Seven quantum particles joined as a network of 7 bonds: bounds from springs

Seven distinguishable particles of mass 1, except that number 7 has mass 10, move in the three-dimensional continuum at zero total momentum. They are bonded along 12, 17, 23, 34, 45, 56, 67, and H = Σpᵢ²/2mᵢ + Σ_bonds v(r), with ħ = 1. Bound the ground-state energy E for v = ln r and v = r⁴.

Bounds are rounded outwards (lower ones down, upper ones up), and the constants in their formulas in the safe direction. Percentages come from the printed numbers.

If the kinetic energy is at least Σap², with each p conjugate to its bond, then E is at least the sum of the lowest levels e(a) of ap² + v. The naive split divides each particle's 1/2m equally among its bonds. Any springs kr²/2 on the bonds give a split that wastes nothing: if their ground state has ⟨r²⟩ = (3/2)D on a bond, then a = kD²/2 and p = Σₗ⟨rₗ·r⟩pₗ/⟨r²⟩ (optimized Hall–Post). In the tables D, a and e are rounded down in turn, and sums count each bond of a row. For k = 1 the normal modes' z = ω² solve (5z³ − 26z² + 34z − 8)(z³ − 7z² + 14z − 7) = 0, and are 0.3003, 0.7530, 1.629, 2.445, 3.270, 3.802, so Σω = ΣD ≈ 8.014.
bonds | naive a | D | a
12, 56 | 1/4 + 1/4 = 1/2 | 1.23215 | 0.75909
17, 67 | 1/4 + 1/40 = 11/40 | 0.89994 | 0.40494
23, 45 | 1/4 + 1/4 = 1/2 | 1.24908 | 0.78010
34 | 1/4 + 1/4 = 1/2 | 1.25179 | 0.78348

For v = ln r, scaling gives e(a) ≥ 1.04433 + (ln a)/2. The best springs obey k ∝ 1/D, solved by iteration (0.07 s) and rounded.
bond | naive e | e at k = 1 | tuned k | D | a | e
12 (×2) | 0.6977 | 0.9065 | 0.61 | 1.5388 | 0.7222 | 0.8816
17 (×2) | 0.3988 | 0.5923 | 1 | 0.9404 | 0.4421 | 0.6362
23 (×2) | 0.6977 | 0.9201 | 0.58 | 1.6258 | 0.7665 | 0.9113
34 | 0.6977 | 0.9223 | 0.57 | 1.6452 | 0.7714 | 0.9145
Summing over bonds gives E ≥ 4.2861 (naive), 5.7601 (k = 1) and 5.7727 (tuned k). Parabolas α + 0.503 kr²/2 that touch v lie above it, so envelope theory gives Σα + (3/2)Σω ≤ 0.2252 + 9.8732 × √0.503, and E ≤ 7.2276. A Gaussian with variances sD has ⟨H⟩ ≤ 2.4683/s + 3.5 ln s + 3.6584, so E ≤ 5.9361 at s = 0.705. Write it as exp(−ρ²/4s). Any function of this hyperradius ρ sees at most −0.54852∇² + 7 ln ρ − 6.2598 in 18 dimensions, the operator that reproduces those terms, so E ≤ 5.9040.
Thus 5.7727 ≤ E ≤ 5.9040. Relative to ⟨T⟩ = 3.5, the three splits fall short by 46%, 4.1% and 3.8%, and the envelope misses by 38%. Tuning the springs closes 9% of the gap left at k = 1.

For v = r⁴, scaling gives e(a) ≥ 3.79967 a^(2/3). The best springs obey k ∝ D, solved by iteration (0.05 s) and rounded.
bond | naive e | e at k = 1 | tuned k | D | a | e
12 (×2) | 2.393 | 3.1618 | 1 | 1.24718 | 0.77772 | 3.2133
17 (×2) | 1.606 | 2.0797 | 0.79 | 0.98778 | 0.38540 | 2.0122
23 (×2) | 2.393 | 3.2199 | 1 | 1.25322 | 0.78528 | 3.2341
34 | 2.393 | 3.2292 | 1 | 1.25485 | 0.78732 | 3.2397
Summing over bonds gives E ≥ 15.177 (naive), 20.1520 (k = 1) and 20.1589 (tuned k). Parabolas α + 3.83 kr²/2 that touch v lie below it, so envelope theory gives Σα + (3/2)Σω ≥ −5.729 + 11.724 × √3.83, and E ≥ 17.215. A Gaussian with variances sD has ⟨H⟩ ≤ 2.9312/s + 146.68 s², so E ≤ 20.414 at s = 0.215. Functions of its hyperradius see at most −0.65138∇² + 0.40745 ρ⁴ in 18 dimensions, so E ≤ 20.347.
Thus 20.1589 ≤ E ≤ 20.347. Relative to the best upper bound, the three splits fall short by 25%, 0.96% and 0.92%, and the envelope misses by 15%. Tuning the springs closes 4% of the gap left at k = 1.